Which operators carry a lower bound: 7 electrons in 6 orbitals of the radical B[O] with its B–H3 and B–H4 bonds stretched to 2.30 Å

The radical BH₂O (SMILES B[O]), with its B–H3 and B–H4 bonds stretched from 1.20 to 2.30 Å. Bond lengths in Å: B–O 1.24. We keep 7 electrons in 6 localized ROHF/cc-pVDZ orbitals of the doublet, and freeze the other 8. Filled in the mean field: 1 = sp(O), 2 = π(B–O), 3 = σ(H3–B–H4). Half filled: 4 = s(H3) − s(H4). Empty: 5 = σ*(H3–B–H4), 6 = π*(B–O).

Let a_p and b_p remove an up and a down electron from orbital p, and E_pq = a_p†a_q + b_p†b_q. Then H = Σ h_pq E_pq + ½ Σ (pq|rs) (E_pq E_rs − δ_qr E_ps) is defined by these rounded integrals, with h_pq = h_qp and (pq|rs) = (qp|rs) = (rs|pq). Any others are set to zero. That can drop small repulsion integrals, apart from their mean field, which we add to h. With that and the rounding, this H is only a model of the active space. Energies are in millihartree.
h11 = −3401, h22 = −2994, h33 = −1951, h44 = −1671, h55 = −1786, h66 = −2219, h13 = 38, h15 = 91, h26 = 385, h35 = 277
(11|11) = 881, (11|22) = 623, (11|33) = 203, (11|44) = 180, (11|55) = 212, (11|66) = 420, (22|22) = 630, (22|33) = 243, (22|44) = 195, (22|55) = 250, (22|66) = 460, (33|33) = 357, (33|44) = 305, (33|55) = 358, (33|66) = 319, (44|44) = 352, (44|55) = 329, (44|66) = 222, (55|55) = 380, (55|66) = 320, (66|66) = 474
(12|12) = 63, (14|14) = 4, (15|15) = 6, (16|16) = 34, (23|23) = 5, (25|25) = 6, (26|26) = 117, (34|34) = 109, (35|35) = 105, (36|36) = 33, (45|45) = 123, (46|46) = 2, (56|56) = 32
(11|13) = −2, (11|15) = −56, (11|26) = −191, (11|35) = −48, (22|13) = −7, (22|15) = −27, (22|26) = −135, (22|35) = −69, (33|13) = −3, (33|15) = 10, (33|26) = 44, (33|35) = −47, (44|13) = 3, (44|15) = 9, (44|26) = 14, (44|35) = 53, (55|13) = −2, (55|15) = 10, (55|26) = 41, (55|35) = −28, (66|13) = −10, (66|15) = −6, (66|26) = −3, (66|35) = −109
(12|16) = −42, (13|26) = −3, (13|35) = 7, (14|34) = 6, (14|45) = 7, (15|26) = 19, (15|35) = 2, (16|23) = −3, (16|25) = 4, (16|36) = −10, (16|56) = 9, (23|25) = −5, (23|36) = 13, (23|56) = −12, (25|36) = −12, (25|56) = 12, (26|35) = −23, (34|45) = 109, (36|56) = −32

E₀ is the lowest energy of this finite-basis H for 7 electrons with total spin 1/2. ⟨H⟩ is linear in the moments γ_pq = ⟨E_pq⟩ and Γ(pq|rs) = ⟨E_pq E_rs⟩ − δ_qr γ_ps, the spin-free one- and two-electron reduced density matrices (RDMs). As H is real, we can take the state to be real, with γ_pq = γ_qp and Γ(pq|rs) = Γ(rs|pq) = Γ(qp|sr). Minimizing ⟨H⟩ over all values of the moments that meet a chosen set of necessary conditions is a semidefinite program, and gives a lower bound (the variational 2-RDM method, or bootstrap).

Our operators are the excitations E_pq, the triplet excitations M_pq = √6 b_p†a_q, the singlet pairs S_pq = b_q a_p + b_p a_q, the triplet pairs T_pq = √6 a_q a_p, the hole pairs S† and T†, and c_p = √2 a_p and c†. The square roots only clear fractions. Averaging a state over all directions of its spin leaves γ and Γ unchanged, so we always do so, for trial states too. Then γ and Γ determine the averages of our operators' products. Normal ordering gives
⟨E_pq†E_rs⟩ = δ_pr γ_qs + Γ(qp|rs)
⟨M_pq†M_rs⟩ = 3δ_pr γ_qs − Γ(qp|rs) − 2Γ(qs|rp)
⟨S_pq†S_rs⟩ = Γ(pr|qs) + Γ(ps|qr)
For holes, add 2δ_pq w_rs + 2δ_rs w_pq − δ_ps w_rq − δ_rq w_ps to each Γ(pq|rs), where w = δ − γ.

The N-representability conditions that we impose are:
- Sum rules, two for the number of electrons and one for the total spin: Σ γ_pp = 7, Σ_r Γ(pq|rr) = 6γ_pq and Σ Γ(pq|qp) = −12.
- Box bounds: 0 ≤ γ_pp ≤ 2, 0 ≤ Γ(pp|qq) ≤ 4, and any other γ is within ±1 and Γ within ±2.
- ⟨A†A⟩ ≥ 0 for each single operator A above.
- The square O†O has ⟨O†O⟩ ≥ 0 for every real combination O of the operators in a chosen basis, so that their moment matrix ⟨A†B⟩ is positive semidefinite. It has a block for each type of operator, and the constant 1 counts as type E. Complete blocks give the P (S, T), Q (S†, T†) and G (E, M) conditions.

This H is small enough to diagonalize, so we do that first. To make a trial state, we take the main kets of the exact lowest state, and optimize and round their amplitudes. This trial state, which we don't normalize, gives an upper bound. In its kets, pq creates the singlet pair a_p†b_q† + a_q†b_p†, pp creates a_p†b_p†, and a lone p creates a_p†.
ψ = 100|11 22 33 4⟩ − 31|11 22 55 4⟩ − 20|11 22 34 5⟩ + 14|11 22 45 3⟩ − 13|11 33 66 4⟩ − 6|11 23 56 4⟩ + 4|11 26 33 4⟩ + 4|11 55 66 4⟩ − 3|11 23 45 6⟩ + 3|11 34 66 5⟩ − 2|11 22 66 4⟩ − 2|11 26 55 4⟩ + 2|11 35 46 2⟩ − 2|22 33 66 4⟩ − |11 45 66 3⟩ + |13 22 55 4⟩ − |14 22 33 5⟩ − |15 26 33 4⟩
Its energy is U ≈ −11215.463. The orbitals hold 2.00, 1.96, 1.71, 1.00, 0.29 and 0.04 electrons. By the gap we mean U minus the lower bound, and by a gain or loss a rise or fall of the lower bound. We also use E₀ to judge our progress and decide when to stop.

We start with all 157 operators in the basis. The bound is then −11223.50, and the gap is 8.04. Adding the T1 and T2 conditions as well, ⟨O†O + OO†⟩ ≥ 0 for every cubic O, would leave 1.473. The question is which of our operators the bound needs, if we let the gap grow to a limit of about 27. Choices are made before rounding, and ties or very near ties are broken arbitrarily. Gains, losses and computed bounds follow from the rounded gaps, so a very small gain or loss shows as zero. Moments, matrix entries, weights and other diagnostics are each rounded from unrounded values, so they can disagree in the last digits, or show as zero when small. Numbers are computed in floating point unless they are called proved. Proved bounds are rounded outwards, and the windows between them come from the printed numbers. By the minimizer we mean the optimal moments, taken near their analytic centre if they aren't unique.

Leaving aside the smallest blocks:
block | operators | gap without it | gap with no other block
E | 37 | 33.8 | 74.8
M | 36 | 11.13 | 1851
S | 21 | 13.70 | 2430
S† | 21 | 13.37 | 1863
T | 15 | 8.04 | 7483
T† | 15 | 8.25 | 6817

The dual solution is a certificate: it writes ⟨H⟩ as the bound plus nonnegative terms, such as weighted squares. A term's slack is its value in ψ, so the slacks add up to the gap and show where the bound, or ψ, falls short. In a tight certificate, an operator's square can therefore have a large weight only if the operator nearly annihilates ψ. A certificate's split into squares isn't unique, so squares that we quote in different places can come from different splits.

These are some of the certificate's main squares:
weight | operator | slack
181 | E22 + 0.98 E66 + 0.87 E11 − 4.13 + … | 0.3
73 | E26 − 0.63 E35 + 0.57 E33 − 1.08 + … | 0.6
69 | S45 + 0.47 S34 + … | 0.2
62 | S34† + 0.52 S45† + 0.09 S14† | 0.3
42 | E45 + 0.99 E34 + 0.52 E54 + 0.48 E43 + … | 0.3
20 | S33† + 0.54 S44† + 0.35 S55† + 0.34 S26† + … | 0.2
The sum E22 + E66 counts the electrons in π(B–O) and π*(B–O) together, and that number fluctuates much less than its parts: its variance is 0.0024 in ψ, against 0.073 for E22 alone.
Since E26 puts an electron into the nearly full π(B–O), it nearly annihilates ψ, and its square averages to only 0.041 there.
To see why S45 and S34 go together, note that S45|11 22 45 3⟩ = −2 S34|11 22 33 4⟩ and S45|11 22 34 5⟩ = S34|11 22 33 4⟩. In ψ, |11 22 45 3⟩, |11 22 34 5⟩ and |11 22 33 4⟩ have amplitudes 14, −20 and 100, so they cancel in S45 + 0.48 S34. Its square averages to 0.0032 in ψ, against 0.25 for S45 alone.

We first remove the whole of blocks T, T†, c and c†, which leaves a gap of 8.25. We then try removing each operator in turn, and drop E14, E21, E24, E34, E41, E42, E43, E44, E45, E46, E54, E64, M11, M12, M14, M21, M23, M24, M31, M34, M41, M42, M43, M45, M46, M51, M54, M64, S12, S15, S16, S24, S46, S24† and S46†, which add little. That leaves a gap of 8.38. From here we remove one operator at a time. Removing an operator is like adding an infinite ε to its diagonal entry in the moment matrix. As ε grows, the bound falls at the rate Z, the operator's diagonal entry in the certificate's Gram matrix. But Z shrinks as other operators take over, at first over the range r = −Z/(dZ/dε). So Zr is a rough guide to the loss. It is usually too low, and far too low if the others can't take over fully. One extra solve gives Z and r for every operator, from the interior-point solver's Hessian on the central path at a barrier weight of gap/200. The first time, we try every removal by solving again. After that we try the four with the least Zr, five at random, and those that lost least when last tried. We take the one that loses least, and the tables show it with a random sample of the others that we tried.

Next we remove these, with the gap after each: S56† → 8.40; S36† → 8.43.

With 78 operators left, the gap is 8.43. We try 10 removals, and show 6.
operator | Z | r | Zr | loss
E12 | 41 | 0.014 | 0.57 | 0.76
E56 | 23 | 0.050 | 1.2 | 1.24
E61 | 0.076 | 1.1 | 0.084 | 0.06
M25 | 0.71 | 0.068 | 0.048 | 0.05
S11 | 0.032 | 2.6 | 0.083 | 0.06
S16† | 64 | 0.0081 | 0.52 | 0.44
We remove M25, which moves an electron from σ*(H3–B–H4) to π(B–O) and flips its spin.

Next we remove these, with the gap after each: E63 → 8.54; S11 → 8.60.

With 75 operators left, the gap is 8.60. We try 8 removals.
operator | Z | r | Zr | loss
E25 | 11 | 0.038 | 0.42 | 0.47
E26 | 130 | 0.090 | 12 | 66.8
E31 | 0.35 | 0.28 | 0.10 | 0.09
E61 | 0.078 | 1.1 | 0.086 | 0.07
M22 | 1.6 | 0.059 | 0.094 | 0.10
S13 | 0.069 | 1.3 | 0.090 | 0.08
S14 | 0.12 | 1.1 | 0.13 | 0.09
S33† | 26 | 0.22 | 5.7 | 33.3
We remove E61, which moves an electron from sp(O) to π*(B–O).
The new minimizer has Γ(16|61) = −0.061 (−0.043 in ψ; coefficient 34 in ⟨H⟩, counting every term with this moment) and Γ(12|61) = −0.083 (−0.073 in ψ; coefficient −84 in ⟨H⟩). For A = E16, B = E12, C = E25 and D = E61,
⟨A†A⟩ = γ66 + Γ(16|61) = 0.00127
⟨A†B⟩ = γ26 + Γ(12|61) = −0.0018, ⟨B†B⟩ = γ22 + Γ(12|21) = 0.005
⟨A†C⟩ = Γ(16|52) = 0.0018, ⟨B†C⟩ = Γ(12|52) = −0.0003, ⟨C†C⟩ = γ55 + Γ(25|52) = 0.009
⟨A†D⟩ = Γ(16|16) = −0.051, ⟨B†D⟩ = Γ(12|16) = 0.003, ⟨C†D⟩ = Γ(16|25) = 0.023, ⟨D†D⟩ = γ11 + Γ(16|61) = 1.93
So O = A + 0.3B − 0.2C + 0.03D has ⟨O†O⟩ = −0.0012, against 0.0012 in ψ.

With 74 operators left, the gap is 8.67. We try 11 removals, and show 5.
operator | Z | r | Zr | loss
E15 | 21 | 0.015 | 0.32 | 3.25
E55 | 14 | 0.017 | 0.24 | 7.22
M13 | 11 | 0.024 | 0.26 | 0.37
M22 | 1.6 | 0.057 | 0.091 | 0.07
S35 | 46 | 0.028 | 1.3 | 4.91
We remove M22, which flips the spin in π(B–O).
The new minimizer has γ55 = 0.275 (0.294 in ψ) and Γ(11|35) = 0.045 (0.068 in ψ; coefficient −96 in ⟨H⟩). For A = M15, B = M13, C = M22 and D = M35,
⟨A†A⟩ = 3γ55 − 2Γ(11|55) − Γ(15|51) = 0.0049
⟨A†B⟩ = 3γ35 − 2Γ(11|35) − Γ(13|51) = 0.0013, ⟨B†B⟩ = 3γ33 − 2Γ(11|33) − Γ(13|31) = 0.0061
⟨A†C⟩ = −2Γ(12|25) − Γ(15|22) = −0.0087, ⟨B†C⟩ = −2Γ(12|23) − Γ(13|22) = 0.0112, ⟨C†C⟩ = 3γ22 − 3Γ(22|22) = 0.064
⟨A†D⟩ = −2Γ(13|55) − Γ(15|53) = 0.048, ⟨B†D⟩ = −3Γ(13|53) = −0.009, ⟨C†D⟩ = −Γ(22|35) − 2Γ(23|52) = 0.028, ⟨D†D⟩ = 3γ55 − 2Γ(33|55) − Γ(35|53) = 0.74
So O = A − 0.6B + 0.3C − 0.1D has ⟨O†O⟩ = −0.0029, against 0.0057 in ψ.

Next we remove these, with the gap after each: S13 → 8.84; M56 → 8.94.

With 71 operators left, the gap is 8.94. We try 12 removals, and show 8.
operator | Z | r | Zr | loss
E13 | 12 | 0.015 | 0.18 | 0.38
E31 | 0.49 | 0.31 | 0.15 | 0.21
E51 | 0.30 | 1.9 | 0.57 | 0.75
M32 | 0.19 | 0.86 | 0.16 | 0.22
M65 | 0.095 | 1.0 | 0.10 | 0.12
S25 | 1.5 | 0.20 | 0.30 | 0.17
S26 | 16 | 0.016 | 0.26 | 0.32
S14† | 12 | 0.010 | 0.12 | 0.12
We remove M65, which moves an electron from σ*(H3–B–H4) to π*(B–O) and flips its spin.
The new minimizer has Γ(11|66) = 0.118 (0.086 in ψ). For A = M16, B = M65, C = M61 and D = M52,
⟨A†A⟩ = 3γ66 − 2Γ(11|66) − Γ(16|61) = 0.0101
⟨A†B⟩ = −3Γ(16|56) = 0.0605, ⟨B†B⟩ = 3γ55 − 2Γ(55|66) − Γ(56|65) = 0.76
⟨A†C⟩ = −3Γ(16|16) = 0.171, ⟨B†C⟩ = 3γ15 − 2Γ(15|66) − Γ(16|65) = 0.04, ⟨C†C⟩ = 3γ11 − 2Γ(11|66) − Γ(16|61) = 5.81
⟨A†D⟩ = −2Γ(15|26) − Γ(16|25) = 0.120, ⟨B†D⟩ = −3Γ(25|65) = 0.00, ⟨C†D⟩ = −2Γ(12|56) − Γ(16|52) = 0.01, ⟨D†D⟩ = 3γ22 − 2Γ(22|55) − Γ(25|52) = 5.04
So O = A − 0.1B − 0.03C − 0.02D has ⟨O†O⟩ = −0.0020, against 0.011 in ψ.

With 70 operators left, the gap is 9.06. We try 11 removals, and show 7.
operator | Z | r | Zr | loss
E52 | 0.14 | 0.89 | 0.12 | 0.23
M55 | 0.72 | 0.17 | 0.12 | 0.41
M66 | 21 | 0.14 | 2.9 | 1.90
S25 | 1.6 | 0.20 | 0.32 | 0.19
S33 | 3.6 | 1.5 | 5.4 | 10.63
S14† | 12 | 0.010 | 0.12 | 0.10
S25† | 3.0 | 0.040 | 0.12 | 0.19
We remove S14†, which puts a singlet pair into sp(O) and s(H3) − s(H4).
The new minimizer has Γ(34|43) = −0.75 (−0.70 in ψ; coefficient 109 in ⟨H⟩) and Γ(14|45) = −0.043 (−0.018 in ψ; coefficient 14 in ⟨H⟩). For A = S14†, B = S34† and C = S45†,
⟨A†A⟩ = 2 − γ11 − γ44 + Γ(11|44) + Γ(14|41) = 0
⟨A†B⟩ = −γ13 + Γ(13|44) + Γ(14|43) = 0.001, ⟨B†B⟩ = 2 − γ33 − γ44 + Γ(33|44) + Γ(34|43) = 0.260
⟨A†C⟩ = −γ15 + Γ(14|45) + Γ(15|44) = −0.046, ⟨B†C⟩ = −γ35 + Γ(34|45) + Γ(35|44) = −0.495, ⟨C†C⟩ = 2 − γ44 − γ55 + Γ(44|55) + Γ(45|54) = 0.94
So O = A + 0.8B + 0.5C has ⟨O†O⟩ = −0.039, against 0.0032 in ψ.

With 69 operators left, the gap is 9.16. We try 10 removals, and show 5.
operator | Z | r | Zr | loss
E31 | 0.41 | 0.33 | 0.14 | 0.19
E53 | 4.1 | 0.40 | 1.6 | 12.08
M55 | 0.85 | 0.16 | 0.14 | 0.37
S25 | 1.6 | 0.20 | 0.32 | 0.21
S25† | 3.0 | 0.040 | 0.12 | 0.18
We remove S25†, which puts a singlet pair into π(B–O) and σ*(H3–B–H4).
The new minimizer has Γ(11|22) = 3.86 (3.91 in ψ) and Γ(15|22) = 0.039 (0.013 in ψ; coefficient −54 in ⟨H⟩). For A = S12† and B = S25†,
⟨A†A⟩ = 2 − γ11 − γ22 + Γ(11|22) + Γ(12|21) = 0.002
⟨A†B⟩ = −γ15 + Γ(12|25) + Γ(15|22) = 0.018, ⟨B†B⟩ = 2 − γ22 − γ55 + Γ(22|55) + Γ(25|52) = 0.026
So O = A − 0.5B has ⟨O†O⟩ = −0.010, against 0.0090 in ψ.

Next we remove these, with the gap after each: S23 → 9.49; M32 → 9.66; E31 → 9.67; S25 → 9.91; S36 → 9.97; S56 → 9.97.

With 62 operators left, the gap is 9.97. We try 12 removals, and show 6.
operator | Z | r | Zr | loss
E32 | 6.9 | 0.23 | 1.6 | 2.03
M62 | 1.0 | 2.6 | 2.6 | 3.69
S14 | 0.34 | 1.7 | 0.58 | 0.45
S13† | 13 | 0.011 | 0.14 | 24.3
S23† | 1.7 | 0.13 | 0.22 | 0.64
S26† | 16 | 0.024 | 0.38 | 168.2
We remove S14, which takes a singlet pair from sp(O) and s(H3) − s(H4). That makes E22 matter more: its loss rises from 141.0 to 196.4.
The new minimizer has Γ(45|54) = −0.057 (−0.040 in ψ; coefficient 123 in ⟨H⟩) and Γ(35|44) = 0.018 (0.034 in ψ; coefficient 106 in ⟨H⟩). For A = S45, B = S34 and C = S14,
⟨A†A⟩ = Γ(44|55) + Γ(45|54) = 0.225
⟨A†B⟩ = Γ(34|45) + Γ(35|44) = −0.470, ⟨B†B⟩ = Γ(33|44) + Γ(34|43) = 0.985
⟨A†C⟩ = Γ(14|45) + Γ(15|44) = −0.089, ⟨B†C⟩ = Γ(13|44) + Γ(14|43) = −0.03, ⟨C†C⟩ = Γ(11|44) + Γ(14|41) = 1.01
So O = A + 0.5B + 0.1C has ⟨O†O⟩ = −0.0095, against 0.010 in ψ.

Next we remove E52, which leaves a gap of 10.88.

With 60 operators left, the gap is 10.88. We try 11 removals, and show 5.
operator | Z | r | Zr | loss
E12 | 16 | 0.026 | 0.42 | 1.02
E32 | 8.0 | 0.25 | 2.0 | 2.07
M61 | 0.12 | 5.7 | 0.68 | 1.16
S66 | 25 | 0.15 | 3.8 | 10.42
S23† | 1.7 | 0.14 | 0.24 | 0.63
We remove S23†, which puts a singlet pair into π(B–O) and σ(H3–B–H4).
The new minimizer has Γ(11|22) = 3.83 (3.91 in ψ) and Γ(13|22) = −0.06 (−0.02 in ψ; coefficient −14 in ⟨H⟩). For A = S12† and B = S23†,
⟨A†A⟩ = 2 − γ11 − γ22 + Γ(11|22) + Γ(12|21) = 0.00
⟨A†B⟩ = −γ13 + Γ(12|23) + Γ(13|22) = −0.058, ⟨B†B⟩ = 2 − γ22 − γ33 + Γ(22|33) + Γ(23|32) = 0.02
So O = A + 0.8B has ⟨O†O⟩ = −0.080, against 0.0089 in ψ.

Next we remove E12, which leaves a gap of 11.90.

With 58 operators left, the gap is 11.90. We try 13 removals, and show 6.
operator | Z | r | Zr | loss
E25 | 12 | 0.034 | 0.41 | 36.1
M13 | 23 | 0.058 | 1.3 | 26.1
M33 | 1.9 | 0.46 | 0.87 | 1.94
M63 | 0.11 | 8.6 | 0.95 | 1.15
S22 | 0.36 | 1.2 | 0.43 | 0.54
S16† | 33 | 0.031 | 1.0 | 181.1
We remove S22, which takes a singlet pair from π(B–O).
The new minimizer has Γ(36|36) = −0.126 (−0.03 in ψ; coefficient 33 in ⟨H⟩), Γ(35|35) = −0.560 (−0.48 in ψ; coefficient 105 in ⟨H⟩), Γ(22|22) = 1.89, Γ(23|23) = 0.01, Γ(25|25) = 0.008, Γ(26|26) = −0.295, Γ(33|33) = 1.63, Γ(55|55) = 0.255, Γ(56|56) = 0.003 and Γ(66|66) = 0.062. For O = S66 + 0.5 S55 + 0.24 S33 + 0.15 S22,
⟨O†O⟩ = 2Γ(66|66) + 0.5Γ(55|55) + 0.1152Γ(33|33) + 0.045Γ(22|22) + 2Γ(56|56) + 0.96Γ(36|36) + 0.6Γ(26|26) + 0.48Γ(35|35) + 0.3Γ(25|25) + 0.144Γ(23|23) = 0.524 (diagonal) − 0.557 (cross terms) = −0.033, against 0.017 in ψ.

With 57 operators left, the gap is 12.44. We try 14 removals, and show 7.
operator | Z | r | Zr | loss
M35 | 6.0 | 0.35 | 2.1 | 3.48
M36 | 2.9 | 0.22 | 0.64 | 1.09
M61 | 0.13 | 6.5 | 0.85 | 1.50
S34 | 26 | 0.72 | 19 | 27.9
S12† | 71 | 0.029 | 2.1 | 180.7
S13† | 13 | 0.019 | 0.25 | 24.1
S15† | 25 | 0.020 | 0.50 | 29.5
We remove M36, which moves an electron from π*(B–O) to σ(H3–B–H4) and flips its spin.
The new minimizer has Γ(11|66) = 0.13 (0.09 in ψ) and Γ(36|36) = −0.17 (−0.03 in ψ; coefficient 33 in ⟨H⟩). For A = M16, B = M36, C = M52 and D = M63,
⟨A†A⟩ = 3γ66 − 2Γ(11|66) − Γ(16|61) = 0.021
⟨A†B⟩ = −2Γ(13|66) − Γ(16|63) = 0.026, ⟨B†B⟩ = 3γ66 − 2Γ(33|66) − Γ(36|63) = 0.084
⟨A†C⟩ = −2Γ(15|26) − Γ(16|25) = 0.20, ⟨B†C⟩ = −Γ(25|36) − 2Γ(26|35) = −0.33, ⟨C†C⟩ = 3γ22 − 2Γ(22|55) − Γ(25|52) = 4.90
⟨A†D⟩ = −3Γ(16|36) = −0.15, ⟨B†D⟩ = −3Γ(36|36) = 0.50, ⟨C†D⟩ = −2Γ(23|65) − Γ(25|63) = −0.01, ⟨D†D⟩ = 3γ33 − 2Γ(33|66) − Γ(36|63) = 5.01
So O = A − B − 0.1C + 0.1D has ⟨O†O⟩ = −0.084, against 0.071 in ψ.

With 56 operators left, the gap is 13.53. We try 14 removals, and show 6.
operator | Z | r | Zr | loss
E51 | 0.49 | 2.2 | 1.1 | 1.62
E56 | 31 | 0.10 | 3.1 | 3.65
M61 | 0.12 | 6.3 | 0.76 | 1.41
M63 | 0.11 | 7.0 | 0.77 | 0.92
S13† | 24 | 0.021 | 0.50 | 24.3
S15† | 20 | 0.020 | 0.40 | 29.3
We remove M63, which moves an electron from σ(H3–B–H4) to π*(B–O) and flips its spin.
The new minimizer has Γ(11|66) = 0.13 (0.09 in ψ) and Γ(16|36) = 0.12 (0.00 in ψ; coefficient −20 in ⟨H⟩). For A = M16, B = M63 and C = M52,
⟨A†A⟩ = 3γ66 − 2Γ(11|66) − Γ(16|61) = 0.018
⟨A†B⟩ = −3Γ(16|36) = −0.36, ⟨B†B⟩ = 3γ33 − 2Γ(33|66) − Γ(36|63) = 5.01
⟨A†C⟩ = −2Γ(15|26) − Γ(16|25) = 0.22, ⟨B†C⟩ = −2Γ(23|65) − Γ(25|63) = −0.01, ⟨C†C⟩ = 3γ22 − 2Γ(22|55) − Γ(25|52) = 4.88
So O = A + 0.07B − 0.04C has ⟨O†O⟩ = −0.018, against 0.031 in ψ.

With 55 operators left, the gap is 14.45. We try 11 removals, and show 6.
operator | Z | r | Zr | loss
E51 | 0.55 | 2.3 | 1.3 | 1.89
M52 | 0.18 | 4.3 | 0.77 | 1.33
M61 | 0.11 | 5.5 | 0.61 | 1.28
S12† | 76 | 0.035 | 2.7 | 180.1
S15† | 19 | 0.023 | 0.44 | 29.3
S55† | 2.8 | 1.6 | 4.5 | 19.4
We remove M61, which moves an electron from sp(O) to π*(B–O) and flips its spin.

With 54 operators left, the gap is 15.73. We try 13 removals, and show 5.
operator | Z | r | Zr | loss
E23 | 6.3 | 0.088 | 0.55 | 33.1
M52 | 0.17 | 3.6 | 0.61 | 0.93
M53 | 1.1 | 4.4 | 4.8 | 19.0
S33† | 20 | 0.51 | 10 | 36.4
S44† | 31 | 0.34 | 11 | 98.1
We remove M52, which moves an electron from π(B–O) to σ*(H3–B–H4) and flips its spin.

Next we remove these, with the gap after each: M16 → 16.66; E65 → 17.68.

With 51 operators left, the gap is 17.68. We try 14 removals, and show 8.
operator | Z | r | Zr | loss
1 | 2069 | 0.0067 | 14 | 205.6
E22 | 139 | 0.12 | 17 | 226.6
E51 | 1.1 | 2.9 | 3.2 | 3.78
M33 | 2.4 | 0.52 | 1.2 | 2.57
M55 | 2.2 | 0.58 | 1.3 | 48.2
M66 | 20 | 0.18 | 3.6 | 2.22
S26 | 19 | 0.049 | 0.93 | 1.22
S26† | 11 | 0.070 | 0.77 | 167.6
We remove S26, which takes a singlet pair from π(B–O) and π*(B–O).

With 50 operators left, the gap is 18.90. We try 12 removals, and show 9.
operator | Z | r | Zr | loss
E13 | 13 | 0.032 | 0.42 | 40.5
E15 | 34 | 0.033 | 1.1 | 59.2
E16 | 19 | 0.014 | 0.27 | 27.9
E36 | 21 | 0.089 | 1.9 | 3.04
E66 | 124 | 0.12 | 15 | 147.4
M33 | 2.6 | 0.56 | 1.5 | 2.75
M66 | 22 | 0.26 | 5.7 | 3.08
S33 | 3.7 | 1.8 | 6.7 | 11.5
S66† | 2.5 | 3.8 | 10 | 143.9
We remove M33, which flips the spin in σ(H3–B–H4).

Next we remove M66, which leaves a gap of 24.49.

Every removal that we try now would take the gap past our limit, so we stop. A check of all the removals shows that the cheapest, of E51, would raise it to 28.47. We end with these 48 operators, for which the bound is −11239.95 and the gap is 24.49:
Block E: 1, E11, E13, E15, E16, E22, E23, E25, E26, E32, E33, E35, E36, E51, E53, E55, E56, E62, E66
Block M: M13, M15, M26, M35, M44, M53, M55, M62
Block S: S33, S34, S35, S44, S45, S55, S66
Block S†: all but S14†, S23†, S24†, S25†, S36†, S46† and S56†

Losses don't add. Two operators that can stand in for each other lose more together than the sum, and two that need each other lose less. We try a random 40 of the 642 pairs that share an orbital or a block. These are the three that lose most relative to the sum, the two that lose least, and two more at random:
A | B | without A | without B | without both
E22 | E66 | 222.8 | 308 | 393
E32 | M26 | 55.9 | 21.7 | 122.2
E32 | M62 | 55.9 | 22.9 | 92.2
E53 | E62 | 17.7 | 18.4 | 96.7
E56 | S66† | 171.1 | 142.6 | 317
M26 | M55 | 21.7 | 49.0 | 61.5
S34 | S35 | 31.4 | 10.2 | 56.1

The sum-of-squares certificate for the conditions that we chose, rounded to rational numbers and verified in exact arithmetic, proves E₀ ≥ −11239.96. These are some of its main squares:
weight | operator | slack
190 | E11 − 0.72 E26 + 0.67 E22 − 3.29 + … | 2.7
114 | S45 + 0.49 S34 | 0.3
96 | S34† + 0.53 S45† | 0.4
82 | E66 + 0.64 E26 + 0.56 E22 − 1.87 + … | 1.8
26 | S55 + 0.6 S44 + 0.48 S66 + 0.41 S33 | 1.1
18 | E55 + 0.98 E33 − 0.45 E22 − 1.15 + … | 0.4
Note that S34†|11 22 34 5⟩ = 2 S45†|11 22 33 4⟩ and S34†|11 22 45 3⟩ = −S45†|11 22 33 4⟩. In ψ, |11 22 34 5⟩, |11 22 45 3⟩ and |11 22 33 4⟩ have amplitudes −20, 14 and 100, so they cancel in S34† + 0.54 S45†. Its square averages to 0.0035 in ψ, against 0.30 for S34† alone.

With the trial state, we have proved −11239.96 ≤ E₀ ≤ −11215.46, a window of 24.50. Our earlier diagonalization gave E₀ ≈ −11216.57, so the lower bound is off by 23.39 and the upper by 1.11.